The saturation field of the spin-1 Heisenberg J₁–J₂ chain with four-spin exchange

Each site n ∈ ℤ has a spin Sₙ of length 1 (ħ = 1), and

H = H₀ − h Sᶻ_total, with H₀ = Σₙ [Sₙ·Sₙ₊₁ + Sₙ·Sₙ₊₂ − 0.5 (Sₙ·Sₙ₊₂)(Sₙ₊₁·Sₙ₊₃)].

Bracket h_sat, the least h at which the polarized state is a ground state.

Bounds and percentage ranges are rounded outwards (lower ends down, upper ends up). Excesses come from the printed numbers.

The polarized state has ⟨H₀⟩ = 2 × 1 − 0.5 × 1 = 1.5 per site. A magnon (one spin lowered by a step) of momentum k costs h + T(k), with T(k) = −2 + 2 cos k.

With u = cos k, h + T = h + 2u − 2. This is h at k = 0 and h − 4 at k = π. Over all k, the largest root in h occurs at k = π. Below it a magnon lowers the energy, so h_sat ≥ h₁ = 4, where h + T = 2(u + 1).

N magnons that change H₀ by E prove h_sat ≥ −E/N. A site named twice is lowered twice. On Bloch sums of the magnon pairs S₁S₁, S₁S₂, S₁S₃ and S₁S₄ with momentum π, H₀ changes by [[−4, 0, 0, 0], [0, −7.5, 0, 1.5], [0, 0, −4, 0], [0, 1.5, 0, −4.5]], with lowest level at most −8.1213, so h_sat ≥ 4.0606, above h₁. Each row below limits the span from the first magnon to the last, in sites, which cramps the larger N.

N | greatest span | states | momentum | mean span | h_sat ≥ | above h₁?
2 | 48 | 49 | π | 1.3 | 4.0606 | yes
3 | 24 | 324 | 0.35π | 2.7 | 4.1002 | yes
4 | 12 | 430 | 0 | 3.6 | 4.3401 | yes
5 | 8 | 378 | 0.71π | 5.4 | 4.2738 | yes
6 | 6 | 216 | 0.79π | 5.0 | 3.9448 | no

The four magnons favour S₁S₂S₂S₃ (14%), S₁S₂S₃S₄ (12%) and S₁S₂S₄S₅ (12%), with the rest spread over other configurations. A matrix-product state of bond dimension 16 has ⟨H₀⟩ ≤ −1.34141 and ⟨Sᶻ⟩ ≥ 0.37044 per site, which gives h_sat ≥ (1.5 + 1.34141)/(1 − 0.37044) ≥ 4.5133.

From above, H is the sum of the translates of

K = (1/3) (S₁·S₂ + S₂·S₃ + S₃·S₄) + (1/2) (S₁·S₃ + S₂·S₄) − (1/2) (S₁·S₃)(S₂·S₄) − h[(1/4) (Sᶻ₁ + Sᶻ₂ + Sᶻ₃ + Sᶻ₄)],

whose polarized state lies below all its states with 1, 2, 3 and 4 magnons beyond h ≈ 4.552, 5.659, 5.663 and 5.572 respectively (no larger number needs more than the highest of these), so h_sat ≤ 5.663. Longer runs of sites, and added terms that cancel between translates, give these upper bounds:

cluster | equal shares | best terms added | excess over 4.5133 | time
S₁…S₄ | 5.663 | 5.502 | 22% | 0.1 s
S₁…S₅ | 5.957 | 4.929 | 9.2% | 0.3 s

So 4.5133 ≤ h_sat ≤ 4.929, which exceeds h₁ by 12.8 to 23.3%. The lower bound comes from the matrix-product state, and the upper from the row S₁…S₅, by separate certificates that are not printed.

With coupling g on (Sₙ·Sₙ₊₂)(Sₙ₊₁·Sₙ₊₃), and 2, 3 and 4 magnons kept within spans of only 32, 16 and 10 sites, which can understate or hide their binding:

g | h₁ | reached at | from 2 to 4 magnons | best upper bound on S₁…S₅
−0.25 | 4.5 | cos k = −1/2 | 4.6793 (N = 3) | 5.0001
−0.75 | 4 | k = π | 4.2740 (N = 4) | 5.0902
−1 | 4 | k = π | 4.2799 (N = 4) | 5.2970
−1.5 | 4 | k = π | 4.3611 (N = 4) | 5.8148
−2 | 4 | k = π | 4.4765 (N = 4) | 6.3892